Raising a lower bound one operator at a time: 7 electrons in 5 orbitals of HS···CH₃···H with C 2.04 Å from S and 1.76 Å from H7

The reacting complex HS···CH₃···H, with C 2.04 Å from S and 1.76 Å from H7, in a straight line. We keep 7 electrons in 5 localized ROHF/cc-pVDZ orbitals of the doublet, and freeze the other 20. Filled in the mean field: 1 = sp(S), 2 = σ(C–S), 3 = p(S). Half filled: 4 = s(H7). Empty: 5 = σ*(C–S).

Let a_p and b_p remove an up and a down electron from orbital p, and E_pq = a_p†a_q + b_p†b_q. Then H = Σ h_pq E_pq + ½ Σ (pq|rs) (E_pq E_rs − δ_qr E_ps) is defined by these rounded integrals, with h_pq = h_qp and (pq|rs) = (qp|rs) = (rs|pq). Any others are set to zero. That can drop small repulsion integrals, apart from their mean field, which we add to h. With that and the rounding, this H is only a model of the active space. Energies are in millihartree.
h11 = −2904, h22 = −2663, h33 = −2506, h44 = −1483, h55 = −2032, h12 = −206, h14 = 2, h15 = 98, h24 = −178, h25 = 212, h45 = 251
(11|11) = 570, (11|22) = 354, (11|33) = 455, (11|44) = 152, (11|55) = 332, (22|22) = 507, (22|33) = 362, (22|44) = 228, (22|55) = 460, (33|33) = 465, (33|44) = 156, (33|55) = 326, (44|44) = 568, (44|55) = 259, (55|55) = 484
(12|12) = 29, (13|13) = 84, (14|14) = 6, (15|15) = 35, (23|23) = 21, (24|24) = 28, (25|25) = 121, (34|34) = 2, (35|35) = 14, (45|45) = 32
(11|14) = −20, (11|15) = 11, (11|24) = 57, (11|25) = −91, (11|45) = −56, (22|12) = 43, (22|14) = 12, (22|15) = −47, (22|24) = 47, (22|25) = 25, (22|45) = −40, (33|12) = 17, (33|14) = −8, (33|15) = −11, (33|24) = 53, (33|25) = −73, (33|45) = −50, (44|12) = 4, (44|14) = 19, (44|15) = −10, (44|24) = −72, (44|25) = 33, (44|45) = 86, (55|12) = 22, (55|14) = 8, (55|15) = −33, (55|24) = 24, (55|25) = 74, (55|45) = −26
(12|14) = 11, (12|15) = −31, (12|24) = 8, (12|25) = −8, (12|45) = −4, (13|23) = 17, (13|34) = 2, (13|35) = −13, (14|15) = −13, (14|24) = −3, (14|25) = 6, (14|45) = 5, (15|24) = −4, (15|25) = −7, (15|45) = 2, (23|34) = 6, (23|35) = −15, (24|25) = −24, (24|45) = −26, (25|45) = 17, (34|35) = −5

E₀ is the lowest energy of this finite-basis H for N↑ = 4 up and N↓ = 3 down electrons. Write u_p = a_p†a_p and d_p = b_p†b_p for the occupations. ⟨H⟩ is linear in the moments, the expectation values of normal-ordered products, which make up the reduced density matrices (RDMs). As H is real, we can take the state to be real, so that a product and its adjoint have the same moment. Minimizing ⟨H⟩ over all values of the moments that meet a chosen set of necessary conditions is a semidefinite program, and gives a lower bound (the variational 2-RDM method, or bootstrap).

The N-representability conditions that we impose are:
- Sum rules: ⟨(N↑ − 4)X⟩ = ⟨(N↓ − 3)X⟩ = 0, where X is 1, a_p†a_q or b_p†b_q.
- Box bounds: a product of occupations has a moment between 0 and 1, and any other moment is within ±0.5.
- ⟨A†A⟩ ≥ 0 for each single operator A that is a product of one or two creators or annihilators.
- The square O†O has ⟨O†O⟩ ≥ 0 for every real combination O of the operators in a chosen basis, so that their moment matrix ⟨A†B⟩ is positive semidefinite. It has a block for each way of changing N↑ and N↓: a†a (with b†b and 1), a†b, b†a, aa, ba, bb, a†a†, a†b†, b†b†, a, b, a† and b†. Complete blocks give the P (pair), Q (hole pair) and G (particle–hole) conditions.

This H is small enough to diagonalize, so we do that first. To make a trial state, we take the main kets of the exact lowest state, and optimize and round their amplitudes. This trial state, which we don't normalize, gives an upper bound. In its kets, pq creates the singlet pair a_p†b_q† + a_q†b_p†, pp creates a_p†b_p†, and a lone p creates a_p†.
ψ = 100|11 22 33 4⟩ − 12|11 33 55 4⟩ − 8|11 33 45 2⟩ + 4|11 33 44 2⟩ − 3|11 25 33 4⟩ − 3|11 33 44 5⟩ − 2|11 22 33 5⟩ + 2|11 33 55 2⟩ − 2|12 33 55 4⟩ − 2|22 33 44 1⟩ + 2|22 33 45 1⟩ − 2|22 33 55 4⟩ − |11 22 55 4⟩ − |22 33 44 5⟩ + |25 33 44 1⟩
Its energy is U ≈ −10655.934, and its correlation energy, counted from its first ket, is 21. The orbitals hold 2.00, 1.96, 2.00, 1.00 and 0.04 electrons. By the gap we mean U minus the lower bound, and by a gain or loss a rise or fall of the lower bound. We also solve with complete blocks beforehand, and use that bound and E₀ to judge our progress and decide when to stop.

We start with the operators that come nearest to annihilating ψ, those whose ⟨A†A⟩ in ψ is under 0.2 times its average over all states with this number and spin:
Block a†a: all but the constant, u1, u2, u3, u4, a5†a1, a5†a2, a5†a3, a5†a4, d1, d2, d3, b4†b1, b4†b2, b4†b3, b5†b1, b5†b2 and b5†b3
Block a†b: all but a5†b1, a5†b2 and a5†b3
Block b†a: all but b4†a1, b4†a2, b4†a3, b4†a4, b5†a1, b5†a2, b5†a3 and b5†a4
Block aa: a5a1, a5a2, a5a3, a5a4
Block ba: b4a1, b5a1, b4a2, b5a2, b4a3, b5a3, b4a4, b5a4, b1a5, b2a5, b3a5, b4a5, b5a5
Block bb: all but b2b1, b3b1 and b3b2
Block a†b†: all but a5†b4† and a5†b5†
Block b†b†: all but b4†b5†
Block a: a5
Block b: b4, b5
Block a†: all but a5†
Block b†: b1†, b2†, b3†
The bound is then −10964.

At each step we look for single operators or small groups that would rule out the current minimizer, and shortlist them, mainly by cheap estimates that use ψ. We try each candidate by solving again, and keep the one that raises the bound most per operator. Those that we show or work through are picked afterwards: the winner, and a sample that favours large gains and violations. Choices are made before rounding, and ties or very near ties are broken arbitrarily. Gains, losses and computed bounds follow from the rounded gaps, so a very small gain or loss shows as zero. Moments, matrix entries, weights and other diagnostics are each rounded from unrounded values, so they can disagree in the last digits, or show as zero when small. Numbers are computed in floating point unless they are called proved. Proved bounds are rounded outwards, and the windows between them come from the printed numbers, as do percentages. By the minimizer we mean the optimal moments, taken near their analytic centre if they aren't unique.

The dual solution is a certificate: it writes ⟨H⟩ as the bound plus nonnegative terms, such as weighted squares. A term's slack is its value in ψ, so the slacks add up to the gap and show where the bound, or ψ, falls short. In a tight certificate, an operator's square can therefore have a large weight only if the operator nearly annihilates ψ. A certificate's split into squares isn't unique, so squares that we quote in different places can come from different splits. In tables, O combines the new operators, and perhaps some already in the basis, so that its square has a negative average at the minimizer.

Step 1. The gap is 308. We try 31 candidates, and show 8.
Slack in each block or other part of the certificate, leaving out any that rounds to zero: box bounds 291, single operators 5, a†a 5, a†b 1, b†a 1, a†b† 5.
Terms with most slack, taking at most one from each block: 242(0.5 + ⟨a2†b2†b5a5⟩) has 93; 70(0.5 + ⟨a1†b1†b5a5⟩) has 34.
The off-diagonal moments that lower the minimizer's energy most, relative to ψ, are ⟨a4†a5⟩ = −0.5 (−0.02 in ψ; coefficient 502 in ⟨H⟩, counting every term with this moment), ⟨a2†a5⟩ = −0.5 (−0.04 in ψ; coefficient 424 in ⟨H⟩), ⟨b1†b5⟩ = −0.5 (−0.02 in ψ; coefficient 196 in ⟨H⟩) and ⟨a2†b2†b5a5⟩ = −0.5 (−0.12 in ψ; coefficient 242 in ⟨H⟩).
add | O | ⟨O†O⟩ | in ψ | gain
a5†a4 | a5†a4 + b1†b4 + b1†b5 + b2†b5 | −2.0 | 0.91 | 62
b5†b2 | a1†a5 − a2†a5 − 0.7 b5†b2 | −0.91 | 0.31 | 136
a5†b2 | a5†b2 + 0.8 a1†b4 + 0.8 a1†b5 + 0.8 a2†b4 − 0.8 a4†b5 | −2.2 | 0.87 | 198
b4†a2 | b1†a2 − b1†a5 + 0.7 b4†a2 | −0.91 | 0.44 | 42
b5†a1 | b1†a1 + b1†a5 − 0.7 b5†a1 | −0.91 | 0.43 | 56
b2a2 | b5a2 − b2a5 − 0.7 b2a2 | −0.91 | 0.38 | 142
a5†b4† | a5†b4† − 0.8 a1†b1† − 0.8 a1†b2† − 0.8 a2†b2† − 0.8 a3†b3† | −2.2 | 0.92 | 96
a5†b5† | a5†b5† − 0.8 a1†b2† + 0.8 a2†b2† + 0.8 a3†b3† + 0.8 a4†b1† | −2.2 | 0.75 | 215
We keep a5†b5†, which puts a pair into σ*(C–S). To see why a2†b2† and a5†b5† go together, note that a2†b2†|11 33 55 4⟩ = a5†b5†|11 22 33 4⟩. These kets have amplitudes −12 and 100 in ψ, so they cancel in a2†b2† + 0.12 a5†b5†. Its square averages to 0.00090 in ψ, against 0.015 for a2†b2† alone. The new certificate has a5†b5† in the square of a2†b2† + 0.29 a1†b1† + 0.16 a5†b5† + 0.14 a4†b2† + …, with weight 750, and its cross terms with a5†b5† supply all of the coefficient 242 of ⟨a2†b2†b5a5⟩ in ⟨H⟩.

Step 2. The gap is 92.6. We try 29 candidates, and show 8.
Terms with most slack: 48(0.5 − ⟨a2†b2†b4a5⟩) has 23; 52(0.5 − ⟨a4†b2†b4a5⟩) has 22; 26(0.5 − ⟨a1†b1†b4a5⟩) has 13.
Off the diagonal, the energy is lowered most by ⟨a2†b2†b4a5⟩ = 0.5 (0.03 in ψ; coefficient −48 in ⟨H⟩), ⟨a4†b2†b4a5⟩ = 0.5 (0.08 in ψ; coefficient −52 in ⟨H⟩) and ⟨u1b1†b4⟩ = 0.50 (0.02 in ψ; coefficient −40 in ⟨H⟩).
The minimizer has ⟨a1†b1†b4a5⟩ = 0.5 (0.01 in ψ; coefficient −26 in ⟨H⟩), ⟨u1d1⟩ = 1.00 and ⟨u5d4⟩ = 0.01. For O = b4a5 − 0.4 b1a1,
⟨O†O⟩ = ⟨u5d4⟩ + 0.16⟨u1d1⟩ − 0.8⟨a1†b1†b4a5⟩ = 0.01 + 0.16 − 0.40 = −0.23, against 0.16 in ψ.
Adding b1a1 would constrain ⟨a1†b1†b4a5⟩, whose box-bound term has slack 13. It gains 11.1.
Other candidates:
add | O | ⟨O†O⟩ | in ψ | gain
b4†b2 | a1†a5 + b1†b5 − 0.7 b4†b2 | −0.92 | 0.47 | 55.0
b5†b1 | b2†b4 − 0.4 b5†b1 | −0.23 | 0.16 | 9.8
a5†b1 | a1†b4 − a5†b4 + 0.7 a5†b1 | −0.92 | 0.44 | 23.0
a5†b2 | a1†b4 + a4†b4 + 0.7 a5†b2 | −0.92 | 0.37 | 49.9
b1a2, b2a2, b1a4 | b4a5 + 0.3 b1a2 − 0.3 b2a2 + 0.3 b1a4 | −0.62 | 0.24 | 32.6
b2a4 | b4a5 − 0.4 b2a4 | −0.23 | 0.10 | 18.4
a5†b4† | a1†b1† + a1†b2† − a4†b1† − a5†b4† | −2.0 | 0.92 | 80.4
We keep a5†b4†, which puts a pair into s(H7) and σ*(C–S). Note that a4†b2†|11 33 45 2⟩ = −a5†b4†|11 22 33 4⟩. These kets have amplitudes −8 and 100 in ψ, so they cancel in a4†b2† − 0.08 a5†b4†. Its square averages to 0.00041 in ψ, against 0.0066 for a4†b2† alone.

Step 3. The gap is 12.20. We try 29 candidates, and show 8.
Slack by part: box bounds 9.8, a†a 0.9, a†b 0.4, a†b† 1.1.
(a) The minimizer has ⟨b1†b2†b5b4⟩ = −0.5 (−0.01 in ψ; coefficient 20 in ⟨H⟩), ⟨d2⟩ = 0.97, ⟨d4⟩ = 0.03, ⟨d1d4⟩ = 0.02 and ⟨d2d5⟩ = 0.00. For O = b1†b4 + 0.4 b5†b2,
⟨O†O⟩ = [⟨d4⟩ − ⟨d1d4⟩] + 0.16[⟨d2⟩ − ⟨d2d5⟩] + 0.8⟨b1†b2†b5b4⟩ = 0.01 + 0.16 − 0.40 = −0.23, against 0.15 in ψ.
Adding b5†b2 would constrain ⟨b1†b2†b5b4⟩, whose box-bound term has slack 9.8. It gains 10.58.
(b) The minimizer has ⟨d1⟩ = 1.00 and ⟨d5⟩ = 0.01. For O = b2†b5 + 0.4 b4†b1,
⟨O†O⟩ = [⟨d5⟩ − ⟨d2d5⟩] + 0.16[⟨d1⟩ − ⟨d1d4⟩] + 0.8⟨b1†b2†b5b4⟩ = 0.01 + 0.16 − 0.40 = −0.23, against 0.17 in ψ.
Adding b4†b1 would constrain ⟨b1†b2†b5b4⟩, whose box-bound term has slack 9.8. It gains 8.54.
Gains from other candidates: b4†b2 → 10.03; b5†b1 → 8.57; a5†b2 → 1.31; b2b1 → 9.36; a2†a4† and a4†a5† → 0.59; b4†b5† → 9.67.
We keep b5†b2, which moves an electron from σ(C–S) to σ*(C–S). Note that a2†a5|11 33 55 4⟩ = b5†b2|11 22 33 4⟩. These kets have amplitudes −12 and 100 in ψ, so they cancel in a2†a5 + 0.12 b5†b2. Its square averages to 0.0023 in ψ, against 0.016 for a2†a5 alone.

If a square averages to −v at the minimizer, forcing it up to zero should raise the bound by about kv²/2, where k is its stiffness. A new operator often gains more than that, since it allows other squares too. One extra solve gives the stiffness of every square: 1/k = gᵀ(∇²Φ)⁻¹g, where g is the gradient of that average with respect to the independent moments, and Φ = −μ Σ log det is the interior-point solver's barrier, summed over the blocks and scalar inequalities, at the central path's point with μ = gap/200. These estimates can be a poor guide, so we leave them out at steps where box bounds account for much of the gap, and out of a step's table, or its set of worked examples, if that has an estimate far above the gap.

Step 4. The gap is 1.616. We try 27 candidates, and show 8.
Slack by part: a†a 0.74, a†b 0.29, a†b† 0.57, b†b† 0.02.
Terms with most slack: the square of a2†a5 + 0.47 b1†b4 − 0.4 a1†a2 + 0.35 d4 + … with weight 148 has 0.51; the square of a1†b1† − a2†b1† + 0.77 a2†b2† + 0.73 a4†b2† + … with weight 127 has 0.35; the square of a2†b4 + 0.83 a2†b5 − 0.61 a5†b5 + 0.46 a4†b5 + … with weight 73 has 0.24.
The minimizer has ⟨a2†a5⟩ = −0.023 (−0.037 in ψ; coefficient 424 in ⟨H⟩) and ⟨u5⟩ = 0.036 (0.025 in ψ). For A = a2†a4†, B = a4†a5† and C = a2†a5†,
⟨A†A⟩ = 1 − ⟨u2⟩ − ⟨u4⟩ + ⟨u2u4⟩ = 0
⟨A†B⟩ = ⟨a2†a5⟩ − ⟨u4a2†a5⟩ = 0.005, ⟨B†B⟩ = 1 − ⟨u4⟩ − ⟨u5⟩ + ⟨u4u5⟩ = 0
⟨A†C⟩ = −⟨a4†a5⟩ + ⟨u2a4†a5⟩ = −0.004, ⟨B†C⟩ = −⟨a2†a4⟩ + ⟨u5a2†a4⟩ = 0.004, ⟨C†C⟩ = 1 − ⟨u2⟩ − ⟨u5⟩ + ⟨u2u5⟩ = 0
So O = A − B + 0.9C has ⟨O†O⟩ = −0.024, against 0 in ψ.
Adding a2†a4†, a2†a5† and a4†a5† would give the enlarged matrix the lowest eigenvalue −0.0091, whose eigenvector's square has stiffness 9200, which suggests a gain of 0.38. They gain 0.349.
Other candidates:
add | lowest eigenvector of the enlarged matrix | eigenvalue −v | eigenvector's square in ψ | k | kv²/2 | gain
u4 | 0.8 a2†a5 + 0.3 a4†a5 + 0.3 d4 + 0.025 u4 + … | −0.00040 | 0.0017 | 290000 | 0.023 | 0.048
a5†a1 | 0.8 b1†b5 − 0.3 a2†a5 + 0.3 b1†b2 + 0.023 a5†a1 + … | −0.00038 | 0.00054 | 400000 | 0.029 | 0.053
a5†a2 | 0.9 b2†b5 + 0.3 b2†b4 − 0.2 b1†b5 + 0.1 a5†a2 + … | −0.0075 | 0.0020 | 12000 | 0.34 | 0.506
b5†b1 | 0.7 a2†a5 − 0.5 a1†a5 − 0.2 b1†b5 − 0.04 b5†b1 + … | −0.00085 | 0.0019 | 280000 | 0.10 | 0.152
a5†b2 | 0.8 a2†b5 − 0.4 a4†b4 + 0.3 a4†b5 − 0.1 a5†b2 + … | −0.012 | 0.0007 | 10000 | 0.72 | 0.946
b2a2 | 0.9 b5a5 + 0.3 b4a5 − 0.2 b5a2 + 0.1 b2a2 + … | −0.0073 | 0.0011 | 20000 | 0.53 | 0.570
a2†a5†, a4†a5† | 0.7 a2†a5† − 0.7 a4†a5† | −0.0044 | 0 | 31000 | 0.30 | 0.293
We keep a5†b2, which moves an electron from σ(C–S) to σ*(C–S) and flips its spin. Note that a2†b5|11 33 55 4⟩ = −a5†b2|11 22 33 4⟩. These kets have amplitudes −12 and 100 in ψ, so they cancel in a2†b5 − 0.12 a5†b2. Its square averages to 0.00040 in ψ, against 0.014 for a2†b5 alone.

Step 5. The gap is 0.670. We try 25 candidates, and show 7.
Terms with most slack: the square of a2†a5 + 0.65 b1†b4 + 0.63 a4†a2 − 0.6 b1†b5 + … with weight 115 has 0.21; the square of a1†b1† + 0.79 a2†b2† − 0.78 a2†b1† + 0.72 a3†b3† + … with weight 168 has 0.15.
The minimizer has ⟨u2u5⟩ = 0.014 (0.008 in ψ) and ⟨u4a2†a5⟩ = −0.041 (−0.037 in ψ; coefficient 118 in ⟨H⟩). For A = a2†a5, B = u4, C = u3 and D = b5†b2,
⟨A†A⟩ = ⟨u5⟩ − ⟨u2u5⟩ = 0.0181
⟨A†B⟩ = ⟨u4a2†a5⟩ = −0.0412, ⟨B†B⟩ = ⟨u4⟩ = 0.9915
⟨A†C⟩ = ⟨u3a2†a5⟩ = −0.0337, ⟨B†C⟩ = ⟨u3u4⟩ = 0.9877, ⟨C†C⟩ = ⟨u3⟩ = 0.9962
⟨A†D⟩ = ⟨a2†b2†b5a5⟩ = −0.1200, ⟨B†D⟩ = ⟨u4b2†b5⟩ = 0.052, ⟨C†D⟩ = ⟨u3b2†b5⟩ = 0.053, ⟨D†D⟩ = ⟨d2⟩ − ⟨d2d5⟩ = 0.97
So O = A + 0.5B − 0.48C + 0.12D has ⟨O†O⟩ = −0.0021, against 0.0031 in ψ.
Adding u3 and u4 would give eigenvalue −0.0056 and stiffness 11000, so we expect 0.17. They gain 0.242, and separately they gain 0.022 and 0.056.
Other candidates:
add | eigenvector | −v | in ψ | k | kv²/2 | gain
u2 | 0.7 a2†a5 + 0.3 b1†b2 + 0.2 a4†a2 + 0.019 u2 + … | −0.00020 | 0.00059 | 990000 | 0.020 | 0.035
u3, u4, b4†b2 | 0.6 a2†a5 + 0.4 a4†a5 + 0.4 u4 − 0.4 u3 + … | −0.0073 | 0.00080 | 9500 | 0.25 | 0.320
b4†b2 | 0.6 a4†a5 − 0.5 a4†a2 + 0.4 a2†a5 − 0.08 b4†b2 + … | −0.0030 | 0.0015 | 40000 | 0.18 | 0.163
a5†b1 | 0.6 a2†b5 − 0.5 a1†b5 − 0.5 a4†b4 + 0.06 a5†b1 + … | −0.0016 | 0.00025 | 54000 | 0.069 | 0.141
a5†b3 | a3†b5 + 0.3 a3†b2 + 0.09 a3†b4 − 0.015 a5†b3 + … | −0.00016 | 0.000021 | 1100000 | 0.014 | 0.016
a2†a4†, a2†a5† | 0.7 a2†a4† + 0.7 a2†a5† | −0.0031 | 0 | 48000 | 0.23 | 0.173
We keep b4†b2, which moves an electron from σ(C–S) to s(H7). Note that a4†a5|11 33 45 2⟩ = −b4†b2|11 22 33 4⟩. These kets have amplitudes −8 and 100 in ψ, so they cancel in a4†a5 − 0.08 b4†b2. Its square averages to 0.0012 in ψ, against 0.0074 for a4†a5 alone.

Step 6. The gap is 0.507. We try 25 candidates, and show 7.
The minimizer has ⟨a2†b2†b5a5⟩ = −0.1198 (−0.1165 in ψ; coefficient 242 in ⟨H⟩) and ⟨a4†b1†b4a5⟩ = −0.030 (−0.019 in ψ; coefficient 10 in ⟨H⟩). For A = a2†b5, B = a4†b4, C = a5†b2 and D = a5†b1,
⟨A†A⟩ = ⟨d5⟩ − ⟨u2d5⟩ = 0.01529
⟨A†B⟩ = −⟨a2†b4†b5a4⟩ = −0.01022, ⟨B†B⟩ = ⟨d4⟩ − ⟨u4d4⟩ = 0.0077
⟨A†C⟩ = −⟨a2†b2†b5a5⟩ = 0.1198, ⟨B†C⟩ = −⟨a4†b2†b4a5⟩ = −0.0799, ⟨C†C⟩ = ⟨d2⟩ − ⟨u5d2⟩ = 0.967
⟨A†D⟩ = −⟨a2†b1†b5a5⟩ = −0.0263, ⟨B†D⟩ = −⟨a4†b1†b4a5⟩ = 0.0300, ⟨C†D⟩ = ⟨b1†b2⟩ − ⟨u5b1†b2⟩ = 0.002, ⟨D†D⟩ = ⟨d1⟩ − ⟨u5d1⟩ = 0.97
So O = A − 0.7B − 0.18C + 0.05D has ⟨O†O⟩ = −0.00090, against 0.00027 in ψ.
Adding a5†b1 would give eigenvalue −0.0011 and stiffness 76000, so we expect 0.046. It gains 0.081.
Other candidates:
add | eigenvector | −v | in ψ | k | kv²/2 | gain
u4 | 0.6 a2†a5 + 0.6 a4†a5 + 0.3 b1†b5 + 0.03 u4 + … | −0.00064 | 0.00040 | 230000 | 0.047 | 0.093
d2 | 0.6 a2†a5 + 0.6 a4†a5 + 0.3 b1†b5 + 0.03 d2 + … | −0.00055 | 0.00039 | 280000 | 0.042 | 0.082
d3 | 0.6 a2†a5 + 0.6 a4†a5 + 0.3 b1†b5 + 0.03 d3 + … | −0.00055 | 0.00039 | 300000 | 0.045 | 0.084
b4†b1 | 0.7 a4†a5 − 0.5 a4†a2 + 0.3 b4†b5 + 0.03 b4†b1 + … | −0.00066 | 0.00072 | 250000 | 0.054 | 0.066
a1†a2†, a2†a5†, a4†a5† | 0.7 a2†a5† + 0.5 a1†a2† − 0.5 a4†a5† | −0.0020 | 0 | 58000 | 0.12 | 0.130
a2†a4†, a2†a5†, a4†a5† | 0.6 a4†a5† − 0.6 a2†a4† − 0.6 a2†a5† | −0.0026 | 0 | 24000 | 0.081 | 0.122
We keep u4, which counts the up electrons in s(H7).

With 6 operators added, the bound is −10656.348 and the gap is 0.414. We stop here, because little is left to gain in this way.

To judge what completing one block would gain, we can add up kv²/2 over the negative eigenvectors that it would have at the last minimizer:
block | lowest eigenvalue | Σ kv²/2 | gain
a†a | −0.0018 | 0.19 | 0.221
a†b | −0.00091 | 0.054 | 0.078
b†a | 0 | 0 | 0.000
aa | 0.0068 | 0 | 0.000
ba | −0.00065 | 0.041 | 0.052
bb | −0.000024 | <0.001 | 0.001
a†a† | −0.0017 | 0.14 | 0.138
b†b† | −0.000029 | 0.001 | 0.002
Completing every block, which gives all of P, Q and G, would leave a gap of 0.189. Adding the T1 and T2 conditions as well, ⟨O†O + OO†⟩ ≥ 0 for every cubic O, would leave 0.189.

To see which of the first 5 choices still matter, we take each out of the final basis in turn:
operators | gain when added | loss if removed now
a5†b5† | 215 | 61.9
a5†b4† | 80.4 | 30.4
b5†b2 | 10.58 | 0.305
a5†b2 | 0.946 | 0.901
b4†b2 | 0.163 | 0.200

The sum-of-squares certificate for the conditions that we chose, rounded to rational numbers and verified in exact arithmetic, proves E₀ ≥ −10656.349. These are some of its main squares:
weight | operator | slack
772 | a1†b1† − 0.18 a2†b1† + 0.14 a3†b3† + 0.12 a2†b2† + … | 0.030
625 | a2†b2† − 0.17 a2†b5† + 0.15 a2†b1† + 0.13 a5†b5† + … | 0.010
305 | a4†b4† − 0.45 a4†b2† − 0.28 a2†b4† + 0.21 a1†b4† + … | 0.015
257 | a2†b5 + 0.52 a1†b5 + 0.41 a2†b4 − 0.29 a5†b5 + … | 0.003
123 | a1†a5 + 0.82 a1†a2 − 0.73 b1†b2 − 0.28 d5 + … | 0.033
112 | a2†a5 + 0.62 d4 + 0.6 a4†a5 + 0.51 d5 + … | 0.075
Since a1†b1† puts an electron into the nearly full sp(S), it nearly annihilates ψ, and its square averages to only 0.0005 there.

With the trial state, we have proved −10656.349 ≤ E₀ ≤ −10655.933, a window of 0.416, or 2.0% of ψ's correlation energy. Our earlier diagonalization gave E₀ ≈ −10656.123, so the lower bound is off by 0.226 and the upper by 0.190.